Freezing one spin at a time: a lower bound for a C₉H₇ cation with two pentagons in the Hubbard model

The neutral parent is C₉H₇, with the SMILES [CH2]C1=CC2=CC=CC2=C1. Its nine carbons, numbered in that order, have one π orbital each, and the 10 bonds are 1–2–…–9, 2–9 and 4–8. The Hamiltonian is H = −t Σ hᵢⱼ + U Σ nᵢ↑nᵢ↓, where hᵢⱼ = Σσ (c†ᵢσ cⱼσ + h.c.) hops along a bond. Here t = 1 and U = 1, so energies are in units of t.

We bound E₀, the lowest energy of this finite lattice model with eight π electrons, from below using only 9×9 matrices.

Bounds are rounded outwards (lower ones down, upper ones up), unless marked “about”. Gaps and percentages come from the printed numbers.

The Hückel levels are −2.382, −1.601, −1, −0.740, 0, 0.236, 1.545, 1.942 and 2, so eight free electrons close a shell below a gap of 0.740. Minimizing the one-body part and the interaction separately gives about −11.45. From above, the best determinant found gives −9.6225 and a Lanczos vector of spin 0 over 15,876 determinants gives E₀ ≤ −9.7739, a correlation energy of 0.1514.

Every multiplet has a state with four electrons of each spin. Write H = H↑ + H↓, where H↑ has the up spins' one-body terms and half of the interaction. The down electrons don't move in H↑ (a Falicov–Kimball model), so its minimum is found by freezing them on four atoms, raising those by 0.5, and filling the lowest four levels. H↓ has the same minimum. There are 126 patterns, in 69 symmetry classes, and all were bounded in interval arithmetic in <0.01 s. These are the lowest eight and the highest two. A bond is cut if just one of its ends holds a frozen electron.

frozen on | equivalent patterns | bonds cut | moving electrons there | energy ≥
{1, 3, 5, 9} | 2 | 7 | 1.13 | −5.0825
{1, 3, 5, 7} | 2 | 7 | 1.17 | −5.0603
{1, 3, 6, 9} | 1 | 7 | 1.21 | −5.0315
{1, 3, 4, 9} | 2 | 6 | 1.25 | −5.0171
{3, 5, 7, 9} | 1 | 8 | 1.30 | −5.0146
{1, 2, 3, 9} | 1 | 2 | 1.32 | −5.0091
{1, 3, 5, 8} | 2 | 8 | 1.31 | −4.9902
{1, 3, 5, 6} | 2 | 5 | 1.33 | −4.9848
{4, 5, 6, 8} | 2 | 4 | 1.64 | −4.7984
{2, 4, 6, 8} | 1 | 9 | 1.71 | −4.7584

With {1, 3, 5, 9} frozen, the filled levels are −2.238, −1.432, −0.777 and −0.636, and the next is 0.375. Before rounding, the filled levels add up to the table's first energy, so E₀ ≥ 2×(−5.0825) = −10.1650. That closes 77% of the distance from −11.45 to the upper bound and leaves 258% of the correlation energy.

Nothing yet makes the frozen and the moving electrons share one density, as the two spins do at Sᶻ = 0 in any multiplet. Adding Σ wᵢ(nᵢ↑ − nᵢ↓) to H↑ and subtracting it from H↓ leaves H unchanged, and keeps the halves mirror images. A moving electron now pays wᵢ and a frozen one −wᵢ. The table gives mean densities per spin and atom for the pattern above, each rounded on its own, and tuned values of w, with w₁ = 0.

equivalent atoms | frozen | moving | trial state | w
1 | 1 | 0.21 | 0.39 | 0
2 | 0 | 0.60 | 0.49 | 0.07
3, 9 | 1 | 0.28 | 0.38 | 0.01
4, 8 | 0 | 0.60 | 0.51 | 0.09
5, 7 | 1/2 | 0.41 | 0.41 | 0.03
6 | 0 | 0.60 | 0.50 | 0.08

lowest patterns now | bonds cut | filled levels' sum ≥ | Σw over the pattern | energy ≥
{1, 4, 5, 7} | 6 | −4.7659 | 0.15 | −4.9159
{2, 4, 6, 8} | 9 | −4.5839 | 0.33 | −4.9139
{1, 3, 6, 9} | 7 | −4.8124 | 0.1 | −4.9124
{4, 5, 7, 8} | 4 | −4.6723 | 0.24 | −4.9123
{2, 4, 5, 7} | 8 | −4.6881 | 0.22 | −4.9081
{1, 3, 4, 9} | 6 | −4.7976 | 0.11 | −4.9076

So E₀ ≥ 2×(−4.9159) = −9.8318, and the gap shrinks by 85%, to 38% of the correlation energy. For other U and electron numbers N the same steps give:

U | N | a lowest pattern at w = 0 | bonds cut | E₀ ≥ | with tuned w | E₀ ≤ (determinant)
−4 | 8 | {2, 4, 6, 8} | 9 | −22.288 | −21.850 | −20.360
0.5 | 8 | {1, 3, 5, 9} | 7 | −10.766 | −10.591 | −10.530
2 | 8 | {1, 3, 5, 9} | 7 | −9.151 | −8.604 | −7.820
4 | 8 | {1, 3, 5, 9} | 7 | −7.675 | −7.020 | −5.229
8 | 8 | {1, 3, 5, 9} | 7 | −6.046 | −5.526 | −3.460
16 | 8 | {1, 3, 5, 6} | 5 | −4.819 | −4.545 | −2.648
1 | 6 | {1, 5, 6} | 3 | −9.342 | −9.142 | −8.913
1 | 10 | {1, 2, 4, 6, 8} | 8 | −9.097 | −8.930 | −8.626